A particle in a polyiamond of 30 triangles

·· ·· ·· ·· ▲A ·· ·· ·· ··
▼B ▲C ▼D ▲E ▼F ▲G ·· ·· ··
▲H ▼I ▲J ▼K ▲L ▼M ▲N ·· ▲O
▼P ▲Q ▼R ▲S ▼T ▲U ▼V ▲W ▼X
·· ▼Y ▲Z ▼a ▲b ▼c ▲d ·· ··

These equilateral triangles of side 1 are joined along their common edges. Bound the lowest eigenvalue λ₁ of the continuum −∇² with hard walls. Then enclose the next levels.

Bounds are rounded outwards (lower ones down, upper ones up), and the tabulated levels μ are rounded down. Gaps and ratios come from the printed bounds.

The area is 15√3/2, so Faber–Krahn gives λ₁ ≥ 1.398. Along the three lattice directions, chord lengths ℓ are at most (5, 4, 4) in R, S and T; (4, 4, 4) in J, K, L and M; (5, 4, 3) in Q, U and V. Each chord costs at least π²/ℓ², |∇ψ|² is 2/3 of the three squared derivatives' sum, and no triangle, listed or not, has a smaller Σ1/ℓ² than the first, so λ₁ ≥ (2π²/3)(1/25 + 1/16 + 1/16) ≥ 1.085.

Crouzeix–Raviart functions are linear on each triangle and match only at edge midpoints. Their lowest level μ obeys μu = 16u − 4s, where s sums u over the other edges of an edge's two triangles. By Collatz–Wielandt, the largest s/u for any positive u on the 36 inner edges bounds μ from below:

edge | u | s | s/u ≤
AF | 23 | 49 + 32 = 81 | 3.522
BC | 22 | 32 + 47 = 79 | 3.591
CD | 32 | 22 + 47 + 44 = 113 | 3.532
CI | 47 | 22 + 32 + 40 + 75 = 169 | 3.596
DE | 44 | 32 + 49 + 78 = 159 | 3.614
EF | 49 | 23 + 44 + 78 + 32 = 177 | 3.613
EK | 78 | 44 + 49 + 94 + 96 = 283 | 3.629
FG | 32 | 23 + 49 + 42 = 114 | 3.563
GM | 42 | 32 + 77 + 43 = 152 | 3.620
HI | 40 | 47 + 21 + 75 = 143 | 3.575
HP | 21 | 40 + 35 = 75 | 3.572
IJ | 75 | 47 + 40 + 94 + 91 = 272 | 3.627
JK | 94 | 78 + 75 + 91 + 96 = 340 | 3.618
JR | 91 | 75 + 94 + 70 + 91 = 330 | 3.627
KL | 96 | 78 + 94 + 77 + 98 = 347 | 3.615
LM | 77 | 42 + 96 + 98 + 43 = 279 | 3.624
LT | 98 | 96 + 77 + 96 + 85 = 354 | 3.613
MN | 43 | 42 + 77 + 36 = 155 | 3.605
NV | 36 | 43 + 57 + 29 = 129 | 3.584
OX | 3 | 9 | 3.000
PQ | 35 | 21 + 70 + 35 = 126 | 3.600
QR | 70 | 91 + 35 + 35 + 91 = 252 | 3.600
QY | 35 | 35 + 70 + 20 = 125 | 3.572
RS | 91 | 91 + 70 + 96 + 73 = 330 | 3.627
ST | 96 | 98 + 91 + 73 + 85 = 347 | 3.615
Sa | 73 | 91 + 96 + 37 + 40 = 264 | 3.617
TU | 85 | 98 + 96 + 57 + 56 = 307 | 3.612
UV | 57 | 36 + 85 + 56 + 29 = 206 | 3.615
Uc | 56 | 85 + 57 + 34 + 25 = 201 | 3.590
VW | 29 | 36 + 57 + 9 = 102 | 3.518
WX | 9 | 3 + 29 = 32 | 3.556
YZ | 20 | 35 + 37 = 72 | 3.600
Za | 37 | 73 + 20 + 40 = 133 | 3.595
ab | 40 | 73 + 37 + 34 = 144 | 3.600
bc | 34 | 56 + 40 + 25 = 121 | 3.559
cd | 25 | 56 + 34 = 90 | 3.600

So μ ≥ 16 − 4×283/78 = 58/39, from EK. Liu's bound 1/λ₁ ≤ 1/μ + (0.1893h)² allows for what such functions miss on triangles of side h. With h = 1 it gives λ₁ ≥ 1.411. From above, take a continuous piecewise linear ψ with these values on the lattice with h = 1/2, where dots lie on the wall:

                     ·
                   ·   ·
 ·   ·   ·   ·   ·   2   ·
   ·   2   5   6   7   5   ·
     ·   7  11  12  11   6   ·       ·
   ·   6  12  15  15  12   6   ·   ·   ·
 ·   4  10  15  17  15  11   5   ·   0   ·
   ·   6  12  15  15  12   7   2   0   ·
     ·   6  10  12  11   7   ·   ·   ·
       ·   4   6   6   5   2   ·
         ·   ·   ·   ·   ·   ·   ·

With Σψ² = 3819 and Σψψ′ = 10253 over neighbouring pairs, λ₁ ≤ 32(11457 − 10253)/(11457 + 10253) ≤ 1.775. On finer meshes, the same two methods give:

h | edges | μ | lower | upper | gap/upper | time
1/2 | 162 | 1.637 | 1.613 | 1.765 | 8.6% | 20 ms
1/4 | 684 | 1.6676 | 1.661 | 1.711 | 2.9% | 30 ms
1/8 | 2808 | 1.678 | 1.676 | 1.694 | 1.1% | 80 ms
1/16 | 11376 | 1.6826 | 1.6822 | 1.6883 | 0.36% | 1.5 s (also bounding λ₂ to λ₉)

The finest mesh also proves λ₂ ≥ ρ = 4.09. For a normalized trial state u of energy Λ < ρ and a field σ with div σ = −Λu, let η² = ∫|σ − ∇u|². Lehmann–Goerisch gives 1/λ₁ ≤ 1/Λ + ρη²/(Λ²(ρ − Λ)).

degree | triangles | η² | lower | upper Λ | gap/upper | time
2 | 120 | 0.0099 | 1.675 | 1.6924 | 1.0% | 20 ms
4 | 120 | 0.00234 | 1.6826 | 1.68666 | 0.24% | 30 ms
2 | 208, graded | 0.00155 | 1.6839 | 1.6866 | 0.16% | 20 ms
4 | 296, graded | 1.13×10⁻⁵ | 1.685181 | 1.685201 | 0.0012% | 60 ms

With λ₆ ≥ 8.69 and five trial states of degree 4, the matrix form of the same bound gives:

level | Liu, h = 1/16 | lower | upper | upper over λ₁'s
2 | 4.091 | 4.10536 | 4.10557 | 2.44
3 | 4.374 | 4.38041 | 4.38045 | 2.60
4 | 7.205 | 7.2357 | 7.2370 | 4.29
5 | 7.684 | 7.70169 | 7.70208 | 4.57